The vertical singlet–triplet gap of dinitrogen tetroxide, by partitioning

Dinitrogen tetroxide, N₂O₄, has the SMILES [O-][N+](=O)[N+](=O)[O-], whose order numbers its heavy atoms. It is held planar, with these (y, z) in Å and their images under y → −y and z → −z: O1 (1.10, −1.35), N2 (0, −0.89). Ĥ is the Coulomb Hamiltonian of 34 electrons (12 more are frozen) in 19 orbitals: 3ag² 3b₁u² 2b₂u² 2b₃g² 4ag² 4b₁u² 5ag² 1b₃u² 3b₂u² 3b₃g² 1b₂g² 5b₁u² 4b₂u² 4b₃g² 1b₁g² 1au² 6ag² of Hartree–Fock (RHF) in cc-pVDZ, and the lowest 2 of the 7 virtual combinations closest to the STO-3G space. Its rounded integrals define a finite-basis problem, not the continuum one. Energies are in mEh, with totals counted from E(RHF) = −408.062 Eh. The Fock levels are 3ag −1709, 3b₁u −1673, 2b₂u −1513, 2b₃g −1496, 4ag −1036, 4b₁u −908, 5ag −866, 1b₃u −809, 3b₂u −801, 3b₃g −786, 1b₂g −763, 5b₁u −705, 4b₂u −594, 4b₃g −541, 1b₁g −530, 1au −519, 6ag −466, 2b₃u 75 and 6b₁u 83. Percentages are uncertified weights of vectors in excitations i → a of the RHF determinant (only the largest are listed). The active orbitals are then relaxed to minimize the mean energy of the two states below (CASSCF), and keep their names.

Bound G = E(triplet) − E(singlet) between the lowest states of each spin in these orbitals (labels in D₂h), from growing sets of perturbatively selected configurations. Bounds are rounded outwards. Widths are taken from the printed bounds; other table entries, intermediate steps and diagnostics use unrounded values.

As an exception, the bounds on G come from the printed bounds on the two energies. The Ritz bound U is rounded up.

Each set starts from the heaviest configuration in its spin's lowest state, as found by an untimed diagonalization. The kept configurations give a Ritz bound U, with residual r. Replacing Ĥ's block among the others by anything smaller gives a lower bound, as a small Schur complement. Two choices are a flat floor q, and a scaled diagonal U + κ(D − U), with D each configuration's mean energy. The best q and κ are found from that whole block, and proved by Cholesky factorizations. For small r, the scaled bound is usually about U − e₂/κ, where e₂ = Σr²/(D − U) is the second-order correction.

The singlet (1498 ¹Ag states) starts from RHF's occupations. Its largest second-order terms are 19.4 (6ag² → 6b₁u²), 10.2 (1b₁g² → 2b₃u²) and 9.18 (1au² → 2b₃u²). With a residual norm of 325.35 and q = 323, the flat bound is 165.55 − √(157.45² + 325.35²) ≈ −195.9.
kept | ms | U | ‖r‖ | q | flat bound | e₂ | κ | scaled bound | state that limits κ
1 | 920 | 8.2 | 325 | 323 | −195.9 | 113 | 0.48 | −159.1 | 43% 5b₁u → 6b₁u
6 | 900 | −31.2 | 267 | 338 | −172.7 | 61.0 | 0.52 | −131.9 | 35% 4b₃g² → 2b₃u²
26 | 900 | −70.4 | 162 | 338 | −141.5 | 16.9 | 0.54 | −103.6 | 34% 4b₃g² → 2b₃u²
97 | 840 | −82.5 | 90.6 | 432 | −102.5 | 4.02 | 0.54 | −90.8 | 31% 4b₃g² → 2b₃u²
271 | 900 | −85.93 | 34.3 | 478 | −88.42 | 0.474 | 0.58 | −86.81 | 51% 4b₂u 4b₃g 6ag → 2b₃u² 6b₁u
675 | 1700 | −86.346 | 9.09 | 551 | −86.502 | 0.0281 | 0.68 | −86.391 | 12% 4b₁u 4b₂u 4b₃g 6ag → 2b₃u² 6b₁u²
With 271 kept, the scaled bound is 0.44 under the uncertified −86.372, and the flat one 2.0.

The triplet (1874 ³B₁u states) starts from 6ag → 6b₁u. Its largest second-order terms are 13.4 (4b₂u 1b₁g → 2b₃u 6b₁u), 13.3 (4b₃g 1au → 2b₃u 6b₁u) and 12.9 (4ag → 6b₁u). With a residual norm of 295.93 and q = 367, the flat bound is 251.46 − √(115.54² + 295.93²) ≈ −66.3.
kept | ms | U | ‖r‖ | q | flat bound | e₂ | κ | scaled bound | state that limits κ
1 | 1700 | 136.0 | 296 | 367 | −66.3 | 109 | 0.42 | −32.6 | 48% 4b₃g 1au → 2b₃u 6b₁u
8 | 1600 | 107.2 | 249 | 383 | −40.1 | 59.6 | 0.54 | 12.7 | 54% 1b₂g → 2b₃u
29 | 1600 | 80.6 | 174 | 418 | −1.6 | 24.0 | 0.56 | 37.8 | 31% 4b₃g² 6ag → 2b₃u² 6b₁u
114 | 1500 | 61.6 | 88.3 | 446 | 35.6 | 4.60 | 0.57 | 52.6 | 30% 4b₃g² 6ag → 2b₃u² 6b₁u
328 | 1700 | 57.54 | 31.6 | 455 | 51.66 | 0.450 | 0.59 | 56.69 | 52% 4b₂u 4b₃g → 2b₃u²
843 | 3200 | 57.169 | 7.99 | 473 | 56.965 | 0.0239 | 0.67 | 57.130 | 70% 1b₁g 1au → 6b₁u²
With 328 kept, the scaled bound is 0.46 under the uncertified 57.146, and the flat one 5.5. Ignoring the signs outside the kept 328, as Gershgorin's discs do, would cut κ from 0.59 to −0.67.

Factorizations show that no other symmetry of either spin in this space falls below its bound. Row by row, with the better lower bound, G lies in [−40.8, 295.1], [43.9, 239.1], [108.2, 184.2], [135.1, 152.4], [142.62, 144.35] and [143.476, 143.560]. The last is [3.9041, 3.9065] eV, with a width of 0.059% of the uncertified |G| = 143.5 mEh. In this space the singlet is lower, as row 2 is the first to show.

Varying N2–N4 (moving its two sides rigidly), with new orbitals and about 45% kept:
N2–N4 | singlet | energy | triplet | energy | G
1.78 Å | ¹Ag, 90% RHF's occupations | [−86.391, −86.346] | ³B₁u, 92% 6ag → 6b₁u | [57.130, 57.169] | [143.476, 143.560]
2.00 Å | ¹Ag, 85% RHF's occupations | [−83.897, −83.846] | ³B₁u, 93% 6ag → 6b₁u | [−10.002, −9.970] | [73.844, 73.927]
2.10 Å | ¹Ag, 81% RHF's occupations | [−81.948, −81.898] | ³B₁u, 93% 6ag → 6b₁u | [−27.969, −27.939] | [53.929, 54.009]

So G falls at each step from 1.78 Å to 2.10 Å.